Order of two Bloch levels at Γ in a hexagonal lattice with space group P6mm

A particle in the infinite continuum has H = −∇² + V, with

V = 0.2 C₁ + 0.1 C₂ − 0.1 C₃
C₁ = cos z
C₂ = sin z
C₃ = [cos x + cos y + cos(x − y)] sin z

The coordinates are the phases bᵢ·r of the cell's reciprocal basis, so ∇² = ∂x² + ∂x∂y + ∂y² + 0.5∂z², with energies in units of ħ²b₁²/2m. Reciprocal vectors G = (h, j, l) have integer entries, and |G|² = h² + hj + j² + 0.5l².

At Bloch vector k = (0, 0, 0), sector A is odd under (x, y, z) → (−x + y, y, z) and (x − y, −y, z). Sector B is even under (y, x, z), and odd under (−y, −x, z). Bound their lowest levels, E_A and E_B, and Δ = E_B − E_A.

Bounds are rounded outwards (lower ones down, upper ones up), and each term in a sum's upper bound is rounded up. Percentages, and bounds on Δ for this V, come from the printed numbers.

Term by term V ≥ −(0.2×1 + 0.1×1 + 0.1×3) = −0.6, and subdividing the cell proves V ≥ v = −0.321.

Sector A has symmetrized waves of kinetic energy 1, 1.5, 1.5, …, of which five are needed.

function | kinetic energy t | mean square
f₁ = cos x − cos(x − y) | 1 | 1
f₂ = cos x cos z − cos(x − y) cos z | 1.5 | 1/2
f₃ = cos x sin z − cos(x − y) sin z | 1.5 | 1/2
f₄ = cos(x − 2y) sin z − cos(x + y) sin z | 3.5 | 1/2
f₅ = cos 2x sin z − cos(2x − 2y) sin z | 4.5 | 1/2

C₁f₁ = f₂
C₂f₁ = f₃
C₃f₁ = −(1/2) f₃ − (1/2) f₄ + (1/2) f₅
Vf₁ = 0.2 f₂ + 0.15 f₃ + 0.05 f₄ − 0.05 f₅

So f₁ has energy θ = 1, and squared couplings (after normalization) w₂ = 0.2²/2 = 0.02, w₃ = 0.15²/2 = 0.01125, w₄ = 0.05²/2 = 0.00125 and w₅ = 0.05²/2 = 0.00125. W = V − v is nonnegative with mean 0.321 in f₁, so Cauchy–Schwarz gives W ≥ |Wf₁⟩⟨Wf₁|/⟨f₁, Wf₁⟩ (Aronszajn). This rank-one term lifts the lowest level of −∇² + v from 0.679 to at least E, for any E between that and the next level, 1.179, at which Σ w/(t + v − E) ≤ 0.321²/(E − 0.679) − 0.321. At E = 0.91 the left side is 0.03125/0.269 + 0.00125/2.269 + 0.00125/3.269 ≤ 0.117 + 0.001 + 0.001 = 0.119 and the right is at least 0.125, so E_A ≥ 0.91. V averages 0 in f₂, so f₁ + u f₂ has energy (1 + 0.2 u + 0.75 u²)/(1 + 0.5 u²), and u = −0.37 gives E_A ≤ 0.97.

Sector B starts at t = 1, 1.5, 1.5, …, of which six are needed.

function | t | mean square
g₁ = sin x + sin y | 1 | 1
g₂ = sin x sin z + sin y sin z | 1.5 | 1/2
g₃ = sin x cos z + sin y cos z | 1.5 | 1/2
g₄ = sin(2x − y) sin z − sin(x − 2y) sin z | 3.5 | 1/2
g₅ = sin(x + y) sin z | 3.5 | 1/4
g₆ = sin 2x sin z + sin 2y sin z | 4.5 | 1/2

C₁g₁ = g₃
C₂g₁ = g₂
C₃g₁ = (1/2) g₂ + (1/2) g₄ + g₅ + (1/2) g₆
Vg₁ = 0.05 g₂ + 0.2 g₃ − 0.05 g₄ − 0.1 g₅ − 0.05 g₆

Here θ = 1, and w₂ = 0.05²/2 = 0.00125, w₃ = 0.2²/2 = 0.02, w₄ = 0.05²/2 = 0.00125, w₅ = 0.1²/4 = 0.0025 and w₆ = 0.05²/2 = 0.00125. Now W has mean 0.321, and E = 0.931 lies between 0.679 and 1.179. The sum is 0.02125/0.248 + 0.00375/2.248 + 0.00125/3.248 ≤ 0.0857 + 0.0017 + 0.0004 = 0.0878, against 0.321²/0.252 − 0.321 ≥ 0.0878, so E_B ≥ 0.931. V averages 0 in g₃, so g₁ + u g₃ has energy (1 + 0.2 u + 0.75 u²)/(1 + 0.5 u²), and u = −0.37 gives E_B ≤ 0.963.

So far −0.039 ≤ Δ ≤ 0.053, which leaves the order open. Now let P project on a sector's n functions of least kinetic energy, listed above or not. Ritz's upper bound ignores the rest. Schur's lower bound keeps the couplings to them, but lowers V to −0.321 among them. Aronszajn's lowers W = V + 0.321 ≥ 0 to WP(PWP)⁻¹PW, and also bounds the second level, which Temple's inequality needs.

sector | n | Ritz (upper) | Schur | Aronszajn | Temple | (upper − best lower)/splitting | time
A | 1 | 1.000 | 0.890 | 0.913 | 0.811 | 536% | 3 ms
A | 3 | 0.9439 | 0.9420 | 0.9421 | 0.9366 | 11% | 3 ms
A | 8 | 0.94265 | 0.94224 | 0.94225 | 0.94026 | 2.5% | 3 ms
A | 20 | 0.94227848 | 0.94227824 | 0.94227824 | 0.94227545 | 0.0015% | 5 ms
B | 1 | 1.000 | 0.916 | 0.931 | 0.853 | 425% | 4 ms
B | 3 | 0.9607 | 0.9581 | 0.9582 | 0.9500 | 15% | 3 ms
B | 7 | 0.9603 | 0.9582 | 0.9583 | 0.9512 | 12% | 5 ms
B | 18 | 0.958513 | 0.958500 | 0.958500 | 0.958398 | 0.080% | 4 ms
B | 46 | 0.95850091 | 0.95850089 | 0.95850089 | 0.95850072 | 0.00012% | 9 ms

Hence 0.01622241 ≤ Δ ≤ 0.01622267, and A is lower. Among all the levels at this k (uncertified), E_A is shared by bands 5 and 6 and E_B is shared by bands 7 and 8.

First-order perturbation theory gives Δ = 0, missing the splitting. Second order gives 1 − 0.03125/0.5 − 0.00125/2.5 − 0.00125/3.5 ≈ 0.9366 for A, which is provably too low, by about 35% of |Δ|. For B it gives 1 − 0.02125/0.5 − 0.00375/2.5 − 0.00125/3.5 ≈ 0.9556, which is provably too low, by about 18% of |Δ|.

By Hellmann–Feynman, ⟨C⟩ is a level's slope in that term's amplitude. Every term has mean 0 in f₁ and g₁. The means in the converged states are uncertified, and the last column is proved.

term | mean in state A | in state B | Δ without the term
C₁ | −0.33 | −0.35 | [0.0182, 0.0183]
C₂ | −0.25 | −0.09 | [−0.000945, −0.000944]
C₃ | 0.14 | −0.01 | [−0.000001, 0.000001]

Removing C₂ reverses the order.